Certified bond orders and spin densities of 2,7-naphthoquinodimethane in the Hubbard model

The molecule is C₁₂H₁₀, with the SMILES [CH2]c1ccc2ccc([CH2])cc2c1. Its 12 carbons, numbered in that order, have one π orbital each, and the 13 bonds are 1–2–…–9, 10–11–12, 2–12, 5–11 and 8–10. The Hamiltonian is H = −t Σ hᵢⱼ + U Σ nᵢ↑nᵢ↓, where hᵢⱼ = Σσ (c†ᵢσ cⱼσ + h.c.) hops along a bond. Here t = 1 and U = 1.5, so energies are in units of t.

Consider the lowest state of this finite lattice model with 12 π electrons and total spin S = Sᶻ = 1, or the equal mixture if there are several. We bound its expectation values of 12 local operators X, such as h₃₄, Sᶻ₁, n₁↑n₁↓ and S₃·S₄. A bond's order is ⟨hᵢⱼ⟩/2.

Bounds are rounded outwards (lower ones down, upper ones up). Ratios and percentages come from the printed numbers.

The Hückel levels are ±2.358, ±1.848, ±1.414, ±1.199, ±0.765 and 0 (twice), so 12 free electrons leave an open shell, with two in the two orbitals at 0. A Lanczos vector of spin 1 over 627,264 determinants shows that the lowest triplet has ⟨H⟩ ≤ −11.4150, against −11.0498 for the best determinant found, a correlation energy of 0.3652. So that triplet's ⟨X⟩ lies between the least and greatest values over all moments that obey its ceiling on ⟨H⟩, make ⟨A†B⟩ a positive semidefinite matrix, and have ⟨A†Z⟩ = 0 for Z = Σnᵢ − 12 and the total Sᶻ − 1 and S⁺. They are also invariant under particle–hole conjugation and the symmetry (1↔9, 2↔8, 3↔7, 4↔6, 10↔12). A and B run over 1, cᵢσ, nᵢ, nᵢ↑nᵢ↓, cᵢ↑cᵢ↓ and the spins Sᵢ and the families below, together with adjoints, spin-rotated images and i ↔ j.

level | added | moments | ⟨H⟩ ≥ | room under the ceiling | room/correlation energy | seconds for all X
1 | nᵢ↓cᵢ↑ on the 12 atoms | 400 | −11.6987 | 0.2837 | 78% | 4.1
2 | Sᶻᵢcⱼ↑ + S⁻ᵢcⱼ↓ on the 13 bonds | 832 | −11.5483 | 0.1333 | 37% | 22
3 | Sᶻᵢcₖ↑ + S⁻ᵢcₖ↓ on the 18 pairs i, k two bonds apart | 1924 | −11.5021 | 0.0871 | 24% | 160
4 | stationarity conditions, ⟨[H, A†B]⟩ = 0, true of any eigenstate, for A and B of the form cᵢ↑ or nᵢ↓cᵢ↑ | 2018 | −11.5012 | 0.0862 | 24% | 270

Each end of each interval on ⟨X⟩ has its own verified certificate.

X | free electrons | level 1 | level 2 | level 3 | level 4 | symmetry-averaged trial state
h₁₂ | 1.296 | [0.60, 1.62] | [0.77, 1.50] | [0.841, 1.432] | [0.994, 1.303] | 1.156
h₂₃ | 0.962 | [0.52, 1.40] | [0.67, 1.28] | [0.732, 1.210] | [0.859, 1.077] | 0.974
h₂,₁₂ | 1.098 | [0.58, 1.49] | [0.77, 1.40] | [0.845, 1.349] | [0.967, 1.223] | 1.124
h₃₄ | 1.503 | [0.89, 1.71] | [1.12, 1.65] | [1.209, 1.613] | [1.283, 1.526] | 1.448
h₄₅ | 1.088 | [0.65, 1.32] | [0.80, 1.26] | [0.855, 1.224] | [0.946, 1.139] | 1.056
h₃₄ − h₂₃ | 0.541 | [−0.37, 1.07] | [−0.07, 0.90] | [0.061, 0.822] | [0.258, 0.616] | 0.474
Sᶻ₁ | 0.266 | [0.02, 0.46] | [0.14, 0.43] | [0.185, 0.409] | [0.223, 0.373] | 0.324
Sᶻ₂ | 0.000 | [−0.20, 0.16] | [−0.16, 0.10] | [−0.135, 0.063] | [−0.078, 0.006] | −0.044
n₁↑n₁↓ | 0.179 | [0.024, 0.222] | [0.052, 0.183] | [0.062, 0.168] | [0.082, 0.149] | 0.115
n₁₁↑n₁₁↓ | 0.250 | [0.08, 0.34] | [0.132, 0.284] | [0.148, 0.269] | [0.149, 0.268] | 0.211
S₃·S₄ | −0.212 | [−0.60, 0.60] | [−0.41, −0.16] | [−0.379, −0.184] | [−0.364, −0.201] | −0.284
S₅·S₁₁ | −0.086 | [−0.59, 0.59] | [−0.29, 0.02] | [−0.245, −0.010] | [−0.225, −0.026] | −0.121

Level 3 proves that bond 3–4 has a higher order than 2–3 and that the interaction lowers ⟨n₁↑n₁↓⟩. No level proves that the interaction lowers ⟨S₃·S₄⟩ or that the spin density on atom 2 is negative, as in the trial state. Subtracting level 4's intervals of h₃₄ and h₂₃ would give [0.206, 0.667], 1.29 times as wide as bounding the difference itself. Stationarity narrows the intervals by 2% for n₁₁↑n₁₁↓ up to 58% for Sᶻ₂.

A worse trial state raises the ceiling. At level 3 the interval for h₂₃ then grows like this:

ceiling raised by | room | interval | width/√room
0 | 0.0871 | [0.732, 1.210] | 1.6
0.09 | 0.1771 | [0.621, 1.302] | 1.6
0.3 | 0.3871 | [0.438, 1.439] | 1.6
1 | 1.0871 | [0.037, 1.687] | 1.6

From the first row to the third, the width goes as the room to the power 0.50, near the ½ expected if the least energy at fixed ⟨X⟩ is quadratic in ⟨X⟩.